A donor in a flat parabolic wire

The confinement has ω_x = 0.1. In effective atomic units and without spin, H = ½p² + 0.005x² − 1/r. Enclose E, the lowest level with odd parity under x → −x and odd parity under y → −y, in the 2D continuum.

Bounds, including intermediate ones, are rounded outwards (lower ones down, upper ones up). Gaps and percentages come from the printed numbers.

Expanded, H = H₀ − 1/r with H₀ = ½p² + 0.005x². Its normal modes have Ω = 0.1 along x, with one quantum of 0.1 for the odd parity, and motion along y is free. So its spectrum in the sector starts at E₀ = 0.15.

Dropping the harmonic terms leaves the Coulomb level n = 5/2, so E ≥ −2/25. Giving 0.365p² to the attraction puts its level n = 5/2 at −0.08/0.73. Then H₀ − 0.365p² starts at 0.15·√0.27 ≥ 0.0779. Together, E ≥ −0.0317. From above, the trial function r² e^(−λr) with n, abs(m) = 5/2, 2 has ⟨H⟩ = 0.5λ² − 0.4λ + 0.02625/λ², and λ = 0.62 gives E ≤ 0.0125.

To prove E ≥ ε, show that H − ε has no negative eigenvalue. For a share t of the kinetic energy, write H − ε = [t(p² + λ²)/2 − 1/r] + W. The bracket is diagonal in the Sturmians, which are Coulomb functions with the common exponent λ and ⟨1/r⟩ = 1. Its entries are tλn − 1, with n = radial nodes + |m| + ½, so only the first few are negative. If W ≥ 0, then W ≥ WP(PWP)⁻¹PW for any projector P (Aronszajn), and with P on a few Sturmians that leaves a finite matrix. For one function φ, with w = ⟨s, Wφ⟩ on each Sturmian s, the determinant changes sign, so that one negative eigenvalue is lifted, if ⟨φ, Wφ⟩ + Σw²/(tλn − 1) < 0. Sturmians left out of a table have w = 0.

Take t = 0.48, λ = 0.7 and ε = −0.012. Then H₀ − 0.24p² starts at 0.15·√0.52 ≥ 0.10816. That is at least ε + tλ²/2 = 0.1056, so W ≥ 0. For the single Sturmian φ with n, abs(m) = 5/2, 2,
  Wφ = [0.91/r − 0.233 + 0.005x²]φ.
The table has each operator's element between s and φ at λ = 1. By scaling, w is their sum with the weights −0.233/0.7 ≈ −0.33286 and 0.005/0.7³ ≈ 0.014577, plus 0.91 for s = φ.
s (n, abs(m)) | overlap | x² | w | tλn − 1 | w²/(tλn − 1)
5/2, 2 | 5/2 | 105/8 | 0.2692 | −0.16 | −0.4529
7/2, 2 | −√5/2 | −63√5/8 | 0.1155 | 0.176 | 0.07580
9/2, 2 | 0 | 21√15/8 | 0.1482 | 0.512 | 0.04290
9/2, 4 | 0 | 9√105/8 | 0.1680 | 0.512 | 0.05513
11/2, 2 | 0 | −3√35/8 | −0.03234 | 0.848 | 0.0012
11/2, 4 | 0 | −3√105/8 | −0.05601 | 0.848 | 0.003699
The last column and ⟨φ, Wφ⟩ = 0.2692 add up to −0.0050 < 0. That lifts the bracket's only negative entry, so E ≥ −0.012.

A mixture φ = Σ c·s does better, at t = 0.46, λ = 0.7 and ε = −0.004. Then H₀ − 0.23p² starts at 0.15·√0.54 ≥ 0.11022. That covers ε + tλ²/2 = 0.1087. With ⟨X⟩ for ⟨s, Xφ⟩ at λ = 0.7,
  w = ⟨s, Wφ⟩ = 0.378·n·c − 0.241⟨1⟩ + 0.005⟨x²⟩.
s (n, abs(m)) | c | ⟨1⟩ | ⟨x²⟩ | w | tλn − 1 | w²/(tλn − 1)
5/2, 2 | 15 | 58.36 | 631.1 | 3.266 | −0.195 | −54.70
7/2, 2 | −3 | −36.4835 | −864.267 | 0.5022 | 0.127 | 1.986
9/2, 2 | −1 | 0.9945 | 410.0 | 0.1093 | 0.449 | 0.027
9/2, 4 | −2 | −12.86 | 282.0 | 1.107 | 0.449 | 2.729
11/2, 2 | 0 | 3.273 | 87.92 | −0.3492 | 0.771 | 0.16
11/2, 4 | 0 | 4.2857 | 140.84 | −0.3287 | 0.771 | 0.14
13/2, 2 | 0 | 0 | −146.96 | −0.7348 | 1.093 | 0.4940
13/2, 4 | 0 | 0 | −230.0 | −1.150 | 1.093 | 1.210
13/2, 6 | 0 | 0 | −258.2 | −1.291 | 1.093 | 1.525
15/2, 2 | 0 | 0 | 37.67 | 0.1884 | 1.415 | 0.025
15/2, 4 | 0 | 0 | 65.24 | 0.3262 | 1.415 | 0.075
15/2, 6 | 0 | 0 | 71.61 | 0.3581 | 1.415 | 0.091
Here Σ cw = 45.16 and the last column sums to −46.24. Their total is negative, so E ≥ −0.004.

Now P takes all Sturmians with n ≤ N. The upper bound is Rayleigh–Ritz's in the same shells, with its own λ, and both are checked in interval arithmetic.
N | functions | λ | t | lower | upper | gap/binding | seconds, given λ
5/2 | 1 | 0.65 | 0.53 | −0.0105 | 0.013 | 0.16 | 0.009
7/2 | 2 | 0.85 | 0.357 | −0.0088 | 0.0082 | 0.11 | 0.01
9/2 | 4 | 0.7 | 0.46 | −0.0028 | 0.0003 | 0.020 | 0.009
13/2 | 9 | 0.8 | 0.37 | −0.00155 | −0.00108 | 0.0031 | 0.01
17/2 | 16 | 0.8 | 0.37 | −0.001292 | −0.001243 | 3.2e-4 | 0.01
23/2 | 30 | 0.8 | 0.37 | −0.0012651 | −0.0012609 | 2.8e-5 | 0.01
31/2 | 56 | 1 | 0.26 | −0.00126277 | −0.00126264 | 8.6e-7 | 0.02
The binding energy obeys 0.15126264 ≤ E₀ − E ≤ 0.15126277, and relative gaps use its lower end. The earlier lower bounds fall short of the best upper one by 52% (free atom), 20% (shared kinetic energy), 7.1% (one-function projection) and 1.8% (mixture). For a host like InAs (mass 0.023, permittivity 15) the energy unit is 2.78 meV, so this level lies about 0.421 meV below E₀.

Perturbation theory from −2/25 adds 21/128 at first order, and −0.4666 (|m| = 2) and −0.1742 (|m| = 4) at second order. Its total, −0.557, is below the best lower bound by 367% of the binding energy.

Keeping only the lowest angular momenta, at N = 23/2 and the same λ, with t searched afresh:
max abs(m) | its weight in ψ at N = 31/2 (uncertified) | lower | upper
2 | 0.9488 | −0.0065 | 0.0072
4 | 0.0477 | −0.00180 | −0.00039
6 | 0.0032 | −0.001327 | −0.00116
8 | 2.6e-4 | −0.0012719 | −0.001249

The best Ritz function's moments (uncertified), with the first trial's in brackets, are ⟨1/r⟩ ≈ 0.224 (0.248), ⟨x²⟩ ≈ 11.1 (13.7) and ⟨y²⟩ ≈ 19.7 (13.7).

Varying a factor on the confining frequencies:
factor | E₀ | binding at least | at most
0.3 | 0.045 | 0.11298 | 0.11299
0.7 | 0.105 | 0.13806 | 0.13807
1 | 0.15 | 0.15126 | 0.15127
1.4 | 0.21 | 0.16506 | 0.16507

The sector's lowest level of H + gx² is concave in g, and its slope is the mean ⟨x²⟩. So the chords between lower bounds at ±g and E ≤ −0.00126264 enclose that mean.
g | lower at g | lower at −g | mean ≥ | ≤
0.002 | 0.01947599 | −0.02546659 | 10.3 | 12.2
0.0001 | −0.00015806 | −0.00237582 | 11.045 | 11.132
0.00002 | −0.00104117 | −0.00148471 | 11.073 | 11.104